Combining N-representability conditions on a budget: 8 electrons in 8 orbitals of Cr(CN)₂(CO)₄ with its C4–N5 bond stretched to 1.85 Å

Cr(CN)₂(CO)₄, octahedral at the metal, with its C4–N5 bond stretched from 1.17 to 1.85 Å. We keep 8 electrons in 8 atom-centred combinations of RHF/6-31G orbitals, and freeze the other 98. They are 1 = sp(C4→N5), 2 = sp(N5→C4), 3 = s(C4), 4 = py(N5), 5 = px(C4), 6 = px(N5), 7 = py(C4), 8 = dxz(Cr).

H = Σ h_pq E_pq + ½ Σ (pq|rs)(E_pq E_rs − δ_qr E_ps), where E_pq = a_p†a_q + b_p†b_q, and a and b annihilate up and down electrons. Our bounds are for this finite model, defined by these rounded integrals, with h_pq = h_qp, (pq|rs) = (qp|rs) = (rs|pq) and all others zero. Repulsion integrals under 2 were replaced by their mean field. All energies are in millihartree.
h11 = −3407, h22 = −3269, h33 = −3397, h44 = −3000, h55 = −2966, h66 = −3034, h77 = −3112, h88 = −1765, h12 = −166, h13 = −181, h23 = −78, h47 = −9, h56 = 11, h58 = 72, h68 = −2
(11|11) = 690, (11|22) = 380, (11|33) = 530, (11|44) = 316, (11|55) = 515, (11|66) = 318, (11|77) = 563, (11|88) = 254, (22|22) = 780, (22|33) = 262, (22|44) = 646, (22|55) = 282, (22|66) = 664, (22|77) = 295, (22|88) = 154, (33|33) = 588, (33|44) = 230, (33|55) = 502, (33|66) = 231, (33|77) = 541, (33|88) = 327, (44|44) = 685, (44|55) = 248, (44|66) = 632, (44|77) = 260, (44|88) = 138, (55|55) = 505, (55|66) = 252, (55|77) = 491, (55|88) = 263, (66|66) = 721, (66|77) = 258, (66|88) = 139, (77|77) = 593, (77|88) = 278, (88|88) = 749
(12|12) = 9, (13|13) = 79, (14|14) = 2, (15|15) = 39, (16|16) = 2, (17|17) = 45, (18|18) = 2, (23|23) = 2, (24|24) = 45, (26|26) = 47, (35|35) = 92, (37|37) = 95, (38|38) = 5, (46|46) = 35, (47|47) = 2, (56|56) = 2, (57|57) = 26, (58|58) = 5, (78|78) = 2
(11|12) = −2, (11|13) = 63, (11|23) = 11, (11|47) = −6, (11|56) = −8, (11|58) = 7, (22|12) = −15, (22|13) = 54, (22|23) = −12, (22|47) = −5, (22|56) = −14, (33|12) = −12, (33|13) = −47, (33|23) = 16, (33|47) = −12, (33|56) = −11, (33|58) = 2, (44|12) = −16, (44|13) = 42, (44|23) = −10, (44|47) = −7, (44|56) = −14, (55|12) = −6, (55|13) = 16, (55|23) = 10, (55|47) = −8, (55|56) = −9, (55|58) = 3, (66|12) = −18, (66|13) = 43, (66|23) = −10, (66|47) = −7, (66|56) = −18, (77|12) = −8, (77|13) = 21, (77|23) = 11, (77|47) = −11, (77|56) = −9, (77|58) = 6, (88|13) = −59, (88|23) = −3, (88|47) = −6, (88|58) = 37, (88|68) = 3
(12|13) = 7, (12|47) = 3, (12|56) = 3, (13|23) = −5, (13|47) = 3, (13|56) = 2, (13|58) = 3, (14|17) = 3, (14|37) = 4, (15|16) = 2, (15|26) = 8, (15|35) = 26, (15|38) = 2, (16|35) = 3, (17|24) = 8, (17|37) = 33, (18|35) = 7, (18|38) = −3, (24|27) = 2, (24|37) = 6, (25|35) = 3, (26|35) = 6, (26|36) = −2, (27|37) = 3, (34|37) = −4, (35|36) = −4, (35|38) = −7

What is the best lower bound on the energy E of the lowest singlet that we can find, if the conditions that we add to P, Q and G may cost 3000 in all? The variational 2-RDM (two-electron reduced density matrix) lower bound, or bootstrap, is a semidefinite program. Its unknowns are the one- and two-body moments (expectation values), and it minimizes ⟨H⟩ under conditions that the true state meets. The moments that it finds, the minimizer, need not be those of any state. They can be taken real, and averaged over spin rotations and the changes of orbitals' signs that leave H unchanged. We start with the sum rules ⟨N⟩ = 8, ⟨E_pq N⟩ = 8⟨E_pq⟩ and ⟨S²⟩ = 0, and with ⟨O†O⟩ ≥ 0 for every O that removes two electrons (the P condition), adds two (Q) or moves one (G).

For orbital 1, say, α1 = a1†a1, β1 = b1†b1, α1′ = 1 − α1, n1 = E11, m1 = 2 − n1, q1 = n1 − 1, S1 is its spin, and z1, s1 and d1 project on zero, single and double occupation. A configuration lists the number of electrons in each orbital. The upper bound comes from a truncated configuration-interaction (CI) trial state, here multireference CISD (up to two electrons moved from 11211110, 02211110 or 20211110), at −15187.429. Its main configurations, with their weights rounded down, are 11211110 40.1%, 02211110 12.2%, 20211110 6.8%, 11210111 6.0%, 11221100 5.5%, 20221100 3.6%. We build several such states with the help of full CI, which is affordable here, and pick one with a small error. Full CI also guides the search, by showing how much is left to gain. Numbers are computed in floating point unless they are called proved. Proved bounds are rounded outwards. Unproved energies and gains can be off by 1 in their last digit, as we round them so that they add up. Working uses the printed numbers, an expectation value given without working uses the unrounded moments, and a 0 may be a small number rounded.

P, Q and G give −15213.936, which leaves a gap of 26.507. We show a few of the moments, rounded, in units of 10⁻⁴. We mostly pick ones that differ a lot from the trial state's, or that a test below depends on.
moment | meaning | trial state | minimizer
q7 | excess electrons in py(C4) | −1271 | −1982
s7 | py(C4) singly occupied | 7924 | 7244
z3 | s(C4) empty | 15 | 123
q4q7 | excess electrons in py(N5) times excess electrons in py(C4) | −2005 | −2709
q5q6 | excess electrons in px(C4) times excess electrons in px(N5) | −1503 | −1916
S3·S7 | spin correlation of s(C4) and py(C4) | 9 | 33
E85 | an electron from px(C4) to dxz(Cr) | −3309 | −3731
Against the trial state, the minimizer changes the terms of H that move no electrons by +7.07. Among the others, it saves most on moving an electron from px(C4) to dxz(Cr) (−8.05), then an electron from s(C4) to sp(C4→N5) (−7.10), then a pair from s(C4) to py(C4) (−5.66).

Erdahl's T1 condition is ⟨O†O + OO†⟩ ≥ 0 for any sum O of products of three annihilators. The three-body terms cancel. T2 is like T1, but for products of a creator followed by two annihilators. The negative eigenvalues of the whole T1 matrix, over spin orbitals, add up to −8192 in those units, with most weight on products of the orbitals 447 (4%), 477 (3%), 126 (3%) and 566 (3%). Those of T2 add up to −38519, led by 6†47 (2%), 4†67 (1%), 5†47 (1%) and 5†67 (1%).

To find the numbered tests, we scan thousands of simple inequalities at the minimizer, and pick a few that it breaks, favouring short ones with a large estimated gain.

(1) The spin of py(C4) can couple to s(C4) only while that holds one electron, and S3·S7 is −¾ in a singlet and ¼ in a triplet. So S3·S7 ≤ ¼ s3.
⟨¼ s3 − S3·S7⟩ = ¼(58) − 33 = −18.5, which is impossible. The trial state gives 5.4.

(2) X = −q4 − q7, or 2 less the electrons in py(N5) and py(C4), takes integer values, so X² ≥ X.
⟨X⟩ = ⟨−q4 − q7⟩ = −1659 − (−1982) = 323
⟨X²⟩ = ⟨2 − s4 − s7 + 2 q4q7⟩ = 20000 − 7289 − 7244 + 2(−2709) = 49
⟨½X(X − 1)⟩ = ½(49) − ½(323) = −137, which is impossible. The trial state gives 60.

(3) X = q5 + q6 + n8, the electrons in px(C4), px(N5) and dxz(Cr) less 2, takes integer values, so X² ≥ X.
⟨X⟩ = ⟨q5 + q6 + n8⟩ = −554 + (−598) + 1698 = 546
⟨X²⟩ = ⟨2 + n8 − s5 − s6 + 2 d8 + 2 q5q6 + 2 q5n8 + 2 q6n8⟩ = 20000 + 1698 − 6988 − 7752 + 2(4) + 2(−1916) + 2(−1151) + 2(−303) = 226
⟨½X(X − 1)⟩ = ½(226) − ½(546) = −160, which is impossible. The trial state gives 52.

(4) This tests the amplitude for moving a pair from py(N5) to px(N5) with the T1 operators u = a4b4a7, v = a6b6a7 and w = a3b3a4, writing (u,v) for ⟨u†v + vu†⟩.
(u,u) = ⟨α4β4α7 + α4′β4′α7′⟩ = ⟨½ − ½ s4 + ½ q4q7⟩ = 5000 − ½(7289) + ½(−2709) = 1
(v,v) = ⟨α6β6α7 + α6′β6′α7′⟩ = ⟨½ − ½ s6 + ½ q6q7⟩ = 5000 − ½(7752) + ½(1141) = 1694.5
(w,w) = ⟨α3β3α4 + α3′β3′α4′⟩ = ⟨½ − ½ m3 + ½ q4 + z3 − ½ m3q4⟩ = 5000 − ½(303) + ½(1659) + 123 − ½(16) = 5793
(u,v) = ⟨a6†b6†b4a4⟩ = ⟨½ E64²⟩ = ½(−640) = −320
(u,w) = ⟨−a7†b4†b3a3⟩ = ⟨−½ E43E73⟩ = −½(916) = −458
(v,w) = 0
For O = 13u + 2v + w, (O,O) = 169(1) + 4(1694.5) + 5793 + 52(−320) + 26(−458) + 4(0) = −15808, which is impossible. The trial state gives 6458.

T2′ extends T2 by letting each of its two squares add its own single annihilators, on any of the same orbitals, to O. Braces limit O to some orbitals. Three sets in braces give the orbitals for each of O's three factors. We can ask that a few orbitals have a positive reduced density matrix, with only the electron numbers and spins that the other orbitals can complete. Its higher moments are new unknowns, shared with any other condition on those orbitals.
A condition's cost is its number of Lagrange multipliers: one for an equation or inequality, and r(r + 1)/2 for each spin block with r rows, which makes 6304 for P, Q and G. Its least eigenvalue is that of its matrix at the current minimizer, in the moments' units, with a row for each distinct product of operators. Its gain is the rise in the bound when we add it and solve again. A density matrix has a row for each allowed state. Higher moments are chosen to make the least eigenvalue as large as possible, even where kept conditions share them.
These are the candidates, each tried on its own. Some come from the tests. The others are of types drawn at random, with any orbitals picked from many choices for a large estimated gain, at this minimizer or at the one with another candidate added.
condition | cost | least eigenvalue | gain
(a) density matrix of {3,7} | 15 | −9.5 | 0.086
(b) density matrix of {5,6,8} | 105 | −5.7 | 0.405
(c) density matrices of {1,2,3}, {1,2,4}, {1,3,8} and {4,6,7} | 420 | −14 | 2.924
(d) T2′ on {1,2,6} | 606 | −68 | 0.213
(e) T1 on {1,4,7}{1,2,6,7}{2,4,6,7} | 796 | −159 | 1.650
(f) T1 on {1,2,3,5,6} | 875 | −79 | 1.718
(g) T2′ on {1,2,4,7}†{1,3}{1,2,3} | 981 | −96 | 0.773
(h) T1 on {1,2,4}{1,4,6,7}{2,4,5,6,7} | 1901 | −131 | 2.329

Do the gains add? We try some pairs.
conditions | cost | sum of their gains | gain together
(a) and (c) | 435 | 3.010 | 2.926
(a) and (g) | 996 | 0.859 | 0.839
(a) and (h) | 1916 | 2.415 | 2.380
(b) and (e) | 901 | 2.055 | 1.764
(b) and (f) | 980 | 2.123 | 2.068
(b) and (g) | 1086 | 1.178 | 1.163
(c) and (d) | 1026 | 3.137 | 3.228
(c) and (f) | 1295 | 4.642 | 3.638
(c) and (h) | 2321 | 5.253 | 4.252
(d) and (h) | 2507 | 2.542 | 2.370
(e) and (h) | 2697 | 3.979 | 2.361
(f) and (h) | 2776 | 4.047 | 3.417
Of these pairs, (e) and (h) overlap most, by 1.618. (c) and (d) help each other most, by 0.091.

These are all the combinations that fit the budget and leave no room for another candidate.
conditions | cost | sum of their gains | gain together
(a), (b), (c), (d), (e) and (f) | 2817 | 6.996 | 4.426
(a), (b), (c), (d), (e) and (g) | 2923 | 6.051 | 3.908
(a), (b), (c), (f) and (g) | 2396 | 5.906 | 4.097
(a), (b), (c) and (h) | 2441 | 5.744 | 4.382
(a), (b), (d), (f) and (g) | 2582 | 3.195 | 2.305
(a), (b), (d) and (h) | 2627 | 3.033 | 2.569
(a), (b), (e), (f) and (g) | 2772 | 4.632 | 3.067
(a), (b), (e) and (h) | 2817 | 4.470 | 2.553
(a), (b), (f) and (h) | 2896 | 4.538 | 3.632
(a), (c), (d), (f) and (g) | 2897 | 5.714 | 3.915
(a), (c), (d) and (h) | 2942 | 5.552 | 4.273
(a), (g) and (h) | 2897 | 3.188 | 2.737
(b), (c), (d), (f) and (g) | 2987 | 6.033 | 4.124
(b), (g) and (h) | 2987 | 3.507 | 2.908
We keep (a), (b), (c), (d), (e) and (f). Adding up the separate gains would have made the same choice.

The gap is now 22.081. What is still wrong with the minimizer?
moment | meaning | trial state | minimizer
s4 | py(N5) singly occupied | 7924 | 7142
s7 | py(C4) singly occupied | 7924 | 7154
m3n8 | holes in s(C4) times electrons in dxz(Cr) | 11 | 218
S5·S8 | spin correlation of px(C4) and dxz(Cr) | −148 | −332
E85 | an electron from px(C4) to dxz(Cr) | −3309 | −3694
Against the trial state, the minimizer changes the terms of H that move no electrons by +12.84. Among the others, it saves most on moving an electron from px(C4) to dxz(Cr) (−7.43), then an electron from s(C4) to sp(C4→N5) (−5.49), then an electron from py(N5) to py(C4) (−4.92).

The negative eigenvalues of T1 add up to −5169, led by 667 (5%), 677 (4%), 455 (3%) and 566 (3%). Those of T2 add up to −25169, led by 4†67 (2%), 5†67 (2%), 6†45 (2%) and 7†45 (2%).

(5) This tests the amplitude for moving two electrons from s(C4) and px(C4) to sp(C4→N5) and px(N5) with the T1 operators u = b3a5a8, v = b1a6a8 and w = a3b5a8.
(u,u) = ⟨β3α5α8 + β3′α5′α8′⟩ = ⟨¼ m3 + ¼ n8 − ¼ m3q5 − ¼ m3n8 + ¼ q5n8 − ⅓ S3·S5 − ⅓ S3·S8 + ⅓ S5·S8⟩ = 6
(v,v) = ⟨β1α6α8 + β1′α6′α8′⟩ = ⟨¼ − ¼ q1 − ¼ q6 + ¼ q1q6 + ¼ q1n8 + ¼ q6n8 − ⅓ S1·S6 − ⅓ S1·S8 + ⅓ S6·S8⟩ = 2761
(w,w) = ⟨α3β5α8 + α3′β5′α8′⟩ = ⟨¼ m3 + ¼ n8 − ¼ m3q5 − ¼ m3n8 + ¼ q5n8 − ⅓ S3·S5 + ⅓ S3·S8 − ⅓ S5·S8⟩ = 231
(u,v) = ⟨a6†b1†b3a5⟩ = ⟨⅓ E13E65 + ⅙ E63E15⟩ = −230
(u,w) = ⟨−a3†b5†b3a5⟩ = ⟨⅔ S3·S5⟩ = 19
(v,w) = ⟨−a6†b1†b5a3⟩ = ⟨−⅙ E13E65 − ⅓ E63E15⟩ = −12
For O = 12u + v − w, (O,O) = 144(6) + 2761 + 231 + 24(−230) − 24(19) − 2(−12) = −2096, which is impossible. The trial state gives 1971.

Leaving out each addition in turn would lose 0.000, 0.127, 1.401, 0.010, 0.492 and 0.669. So the density matrix of {3,7} could now be dropped. For comparison, P, Q and G would leave 16.304 with all of T1 at a cost of 15792, or 6.736 with all of T2′ at a cost of 164856.

For the conditions that we kept, the Lagrange multipliers write H as a constant plus terms with nonnegative expectation values (a sum-of-squares certificate, too long to print). Rounding them and the trial state, checking in exact arithmetic and rounding the result outwards proves −15209.510 ≤ E ≤ −15187.429.
Evaluating the certificate in the trial state shows where the remaining gap is, rounded so as to add up: 1.817 in P, 3.881 in Q, 12.114 in G, 0.327 in the density matrix of {5,6,8}, 1.638 in the density matrices of {1,2,3}, {1,2,4}, {1,3,8} and {4,6,7}, 0.091 in T2′ on {1,2,6}, 0.893 in T1 on {1,4,7}{1,2,6,7}{2,4,6,7} and 1.320 in T1 on {1,2,3,5,6}. The other condition has under 0.001. Full CI gives −15189.816, so 2.387 of the gap is the trial state's own error.